The transverse-field Ising model on an 11-site fragment of the kagome lattice, at Γ = 1

With Pauli matrices on 11 sites, H = C − Γ Σ Xᵢ and C = Σ J ZᵢZⱼ over 14 bonds:
J = 2 on 1–2, 4–9, 5–9
J = 1 on 2–5, 2–6, 10–11
J = −1 on 3–7, 3–8, 4–5, 5–6, 6–7, 7–8, 9–10, 9–11
Bound the lowest energy E₀.

Bounds are rounded outwards (lower ones down, upper ones up), and the values g(b) are rounded down before they are summed. Errors come from the printed bounds.

C is least, −15, in 6 configurations, such as {1,3…8} down, which frustrates 10–11. So −15 − 11×1 = −26 ≤ E₀ ≤ −15. Give each site half of its bonds' energy, of size at most ½Σ|J|. Xᵢ anticommutes with that, so E₀ ≥ −5×√(1² + 1²) − 3×√(1² + 1.5²) − √(1² + 2²) − √(1² + 2.5²) − √(1² + 3²) ≥ −20.571.

No off-diagonal element is positive, so E₀ ≥ min Hψ/ψ over configurations, for any ψ > 0 (Barta). Take ψ = r^(C/2) with r = 0.701. If flipping site i raises C by 2bᵢ, then Hψ/ψ = Σ g(bᵢ) with g(b) = −b/2 − 0.701ᵇ, which is at least −3.119 at b = 6, −2.67 at 5, −2.242 at 4, −1.845 at 3, −1.492 at 2, −1.201 at 1, −1 at 0, −0.927 at −1, −1.035 at −2, −1.403 at −3, −2.142 at −4, −3.408 at −5, −5.428 at −6. The worst configuration at each value of C:
C | configurations | down spins of the worst | Hψ/ψ
−15 | 6 | {1,3…8} | g(6) + g(5) + g(4) + 3g(3) + 3g(2) + 2g(0) ≥ −20.042
−13 | 6 | {1,4,5,6} | g(6) + g(5) + g(4) + g(3) + 3g(2) + 2g(1) + 2g(0) ≥ −18.754
−11 | 44 | {2,9} | g(5) + g(4) + 3g(3) + 4g(2) + 2g(−2) ≥ −18.485
−9 | 56 | {1,3,4,5,6,8} | g(6) + g(5) + g(4) + g(3) + g(2) + g(1) + 4g(0) + g(−3) ≥ −17.972
−7 | 122 | {1…8} | g(6) + 3g(3) + 2g(2) + g(1) + 2g(0) + g(−2) + g(−4) ≥ −18.016
−5 | 198 | {1,3,4,6,7,8} | g(3) + 5g(2) + 2g(1) + 2g(0) + g(−5) ≥ −17.115
−3 | 216 | {1,3…9} | g(4) + 2g(3) + 3g(2) + g(1) + g(−1) + 2g(−2) + g(−6) ≥ −20.034
−1 | 336 | {1,4,5,6,9} | g(4) + 3g(2) + 3g(1) + g(−1) + 2g(−2) + g(−6) ≥ −18.746
1 | 330 | {2,4,5,9} | g(3) + 4g(2) + g(1) + g(−1) + 2g(−2) + g(−3) + g(−6) ≥ −18.842
3 | 290 | {1,3,4,5,6,8,9} | g(4) + g(2) + 2g(1) + 2g(0) + g(−1) + 2g(−2) + g(−3) + g(−6) ≥ −17.964
5 | 252 | {1…9} | g(3) + 2g(2) + g(1) + 2g(−1) + 3g(−2) + g(−4) + g(−6) ≥ −18.559
7 | 120 | {1,2,4,5,6,9} | 2g(2) + g(1) + 3g(−1) + 3g(−2) + g(−4) + g(−6) ≥ −17.641
9 | 54 | {1…7,9} | 2g(1) + g(0) + 2g(−1) + 4g(−2) + g(−4) + g(−6) ≥ −16.966
11 | 18 | {1…6,8,9} | 2g(0) + 3g(−1) + 3g(−2) + g(−3) + g(−4) + g(−6) ≥ −16.859
So Barta's bound is E₀ ≥ −20.042.

The eigenvector certifies −18.23548 ≤ E₀ ≤ −18.23547. It has mean X ≈ 0.47, and weight ≈ 0.67 on the 6 minima of C. Optimized Barta and Rayleigh bounds, with sizes counted after symmetry, and errors from that upper end relative to the 3.23547 that it gains below −15:
  log ψ ∝ C (1 parameter): −20.036 (56%) and −17.593 (20%)
  a weight per bond (12 parameters): −18.943 (22%) and −17.819 (13%)
  + ZᵢZⱼ at distance 2 (23 parameters, 0.2 s): −18.602 (11%) and −18.105 (4.0%)
  + all ZᵢZⱼ (38 parameters, 0.2 s): −18.486 (7.7%) and −18.180 (1.7%)
  + any function of each bᵢ (47 parameters, 0.6 s): −18.332 (3.0%) and −18.214 (0.66%)
Minimizing ⟨H⟩ subject only to ⟨O†O⟩ ≥ 0 needs no enumeration. It gives −18.610 (12%; 123 moments) with O spanned by 1 and single Paulis, −18.610 (12%; 258 moments) with bond ZZ too and −18.255 (0.60%; 1458 moments, 1 s) with all bond strings.

The two simple lower bounds at other fields, each retuned, with wC shared out among the sites and the rest bounded by C's minimum:
Γ | w | anticommutation ≥ | r | Barta ≥ | E₀ ≤
0.25 | 0.3 | −16.38 | 0.54 | −15.88 | −15.46
3 | 1 | −37.63 | 0.8503 | −37.08 | −35.16
10 | 1 | −111.54 | 0.9506 | −111.21 | −110.59